Sturmian bounds for Li₃H₃¹¹⁺ as a piece of the triangular lattice

Nuclei 1–6, of charges 3, 3, 1, 1, 1, 3, are fixed in the xy plane at (0,0), (1,1), (2,0), (3,1), (5,1) and (6,2), with x in units of 0.25 and y in units of 0.25√3. An electron in ℝ³, at distances r₁, …, r₆ from them, has H = −½Δ − 3/r₁ − 3/r₂ − 1/r₃ − 1/r₄ − 1/r₅ − 3/r₆ in atomic units. We enclose its ground energy E.

Bounds are rounded outwards (lower ones down, upper ones up), and the ratios Mv/v up for E's lower bound and down for its upper one. Gaps and percentages of −E come from the printed bounds.

The point group is Cs, and no two sites are equivalent. The table gives the distances Rᵢⱼ, the potential of the other charges Zⱼ, and ⟨H⟩ (rounded up) in each nucleus's own 1s orbital. Distances, overlaps and matrices are shown rounded, but used unrounded.
site | to 1 | to 2 | to 3 | to 4 | to 5 | to 6 | Σ Zⱼ/Rᵢⱼ | 1s energy
1 | 0 | 0.5 | 0.5 | 0.866 | 1.32 | 1.73 | 11.6 | −15.1
2 | 0.5 | 0 | 0.5 | 0.5 | 1 | 1.32 | 13.3 | −16.5
3 | 0.5 | 0.5 | 0 | 0.5 | 0.866 | 1.32 | 17.4 | −9.44
4 | 0.866 | 0.5 | 0.5 | 0 | 0.5 | 0.866 | 16.9 | −9.62
5 | 1.32 | 1 | 0.866 | 0.5 | 0 | 0.5 | 14.4 | −8.94
6 | 1.73 | 1.32 | 1.32 | 0.866 | 0.5 | 0 | 7.91 | −12.1
Site 2 gives E ≤ −16.5, and merging all 12 units of charge gives E ≥ −72.

In the inner product of −½Δ + k²/2, k/rᵢ = Σₙ Pᵢₙ/n, where Pᵢₙ projects on the n² Sturmians of shell n about site i (hydrogen orbitals, all with exponent k). So H ≥ −k²/2 exactly when K = Σ ZᵢPᵢₙ/n is at most k (Birman–Schwinger). Past shell N, replacing 1/n by 1/(N+1) raises K and gives a lower bound on E, while replacing it by 0 gives an upper bound. As Σₙ Pᵢₙ = 1, either leaves a finite matrix.

For N = 1, K ≤ 6 + ½Σ ZᵢPᵢ₁, and that sum's nonzero eigenvalues are those of Mᵢⱼ = S(Rᵢⱼ)Zⱼ, with the overlap S(R) = (1+kR)e^(−kR). For a positive v, the top one lies between the least and greatest (Mv)ᵢ/vᵢ (Collatz–Wielandt). At k = 7.8, S(0.5) = 0.099, S(0.866) = 0.0090, S(1) = 0.0036 and the rest are under 0.0005. Here are M and a v:
M | 1 | 2 | 3 | 4 | 5 | 6 | v | Mv/v
1 | 3 | 0.298 | 0.099 | 0.009 | <0.001 | <0.001 | 1 | 3.407
2 | 0.298 | 3 | 0.099 | 0.099 | 0.004 | 0.001 | 1 | 3.501
3 | 0.298 | 0.298 | 1 | 0.099 | 0.009 | 0.001 | 1 | 1.705
4 | 0.027 | 0.298 | 0.099 | 1 | 0.099 | 0.027 | 1 | 1.551
5 | 0.001 | 0.011 | 0.009 | 0.099 | 1 | 0.298 | 1 | 1.418
6 | <0.001 | 0.001 | <0.001 | 0.009 | 0.099 | 3 | 1 | 3.110
So K ≤ 6 + 3.501/2 ≤ 7.8, and E ≥ −30.42.
For the upper bound, K ≥ Σ ZᵢPᵢ₁. At k = 4.4, S(0.5) = 0.355, S(0.866) = 0.106, S(1) = 0.066, S(1.32) = 0.020 and S(1.73) = 0.0042. Here are M and a v:
M | 1 | 2 | 3 | 4 | 5 | 6 | v | Mv/v
1 | 3 | 1.064 | 0.355 | 0.106 | 0.020 | 0.013 | 16 | 4.432
2 | 1.064 | 3 | 0.355 | 0.355 | 0.066 | 0.061 | 17 | 4.416
3 | 1.064 | 1.064 | 1 | 0.355 | 0.106 | 0.061 | 11 | 4.489
4 | 0.319 | 1.064 | 0.355 | 1 | 0.355 | 0.319 | 8 | 4.599
5 | 0.061 | 0.199 | 0.106 | 0.355 | 1 | 1.064 | 3 | 4.495
6 | 0.013 | 0.061 | 0.020 | 0.106 | 0.355 | 3 | 2 | 4.686
So K reaches 4.416 ≥ 4.4, and E ≤ −9.68.

More shells, with k tuned, give these bounds in interval arithmetic. Only functions invariant under Cs are needed, as the ground state is positive.
N | functions | tail 12/(N+1) | lower | upper | gap/(−E) | time
1 | 6 | 6 | −29.5 | −9.7 | 110% | 20 ms
2 | 24 | 4 | −21.8 | −13.6 | 45% | 20 ms
3 | 60 | 3 | −19.7 | −15.3 | 24% | 20 ms
4 | 120 | 12/5 | −18.8 | −16.3 | 14% | 30 ms
6 | 336 | 12/7 | −18.27 | −17.58 | 3.8% | 80 ms
8 | 720 | 4/3 | −18.16 | −17.91 | 1.4% | 0.4 s
11 | 1716 | 1 | −18.116 | −18.034 | 0.45% | 2.6 s
From N = 6 to 11 the gap falls like N^−3.5. The upper bound passes site 2's −16.5 by N = 6. An uncertified Ritz calculation in 285 Gaussians gives −18.087.

A cut only misprices the weight beyond it. Here, uncertified, are the N = 11 trial state's weights ⟨Pᵢₙ⟩ in percent, the Gaussians' ⟨1/rᵢ⟩ = −∂E/∂Zᵢ, and the same derivative of the N = 2 lower bound.
site | n=1 | 2 | 3 | 4 | 5 | 6 | 7 | n>7 | ⟨1/rᵢ⟩ | at N=2
1 | 36.2 | 37.1 | 20.1 | 3.8 | 1.1 | 0.5 | 0.3 | 0.9 | 2.61 | 3.74
2 | 59.0 | 31.8 | 6.7 | 1.1 | 0.5 | 0.3 | 0.1 | 0.5 | 3.22 | 4.03
3 | 23.5 | 48.1 | 22.3 | 2.3 | 1.4 | 0.7 | 0.3 | 1.4 | 2.30 | 2.53
4 | 13.2 | 34.5 | 34.3 | 10.8 | 3.2 | 1.2 | 0.7 | 2.1 | 1.87 | 2.09
5 | 0.9 | 5.2 | 17.7 | 30.6 | 23.8 | 9.4 | 4.7 | 7.7 | 1.01 | 1.78
6 | 0.2 | 0.7 | 3.9 | 12.9 | 24.8 | 24.6 | 13.1 | 19.8 | 0.736 | 1.77
So ⟨−½Δ⟩ ≈ −18.09 + 3×2.61 + 3×3.22 + 2.30 + 1.87 + 1.01 + 3×0.736 ≈ 6.8. Cutting only some sites from 8 shells to 2 drops the lower bound from −18.16 to −20.36 for {6} (12% of −E), −18.62 for {5} (2.6%), −18.30 for {1} (0.78%), −18.27 for {4} (0.61%), −18.23 for {2} (0.39%) and −18.21 for {3} (0.28%).

Changing the charge of {3}, at N = 8:
charge | E
0.25 | [−16.50, −16.25]
0.5 | [−17.04, −16.79]
0.75 | [−17.60, −17.35]
1 | [−18.16, −17.91]
1.25 | [−18.75, −18.50]
1.5 | [−19.35, −19.09]
E is concave in it, with slope −⟨1/r₃⟩. So the chords from 1 to 0.25 and 1.5 prove 1.8 ≤ ⟨1/r₃⟩ ≤ 2.88.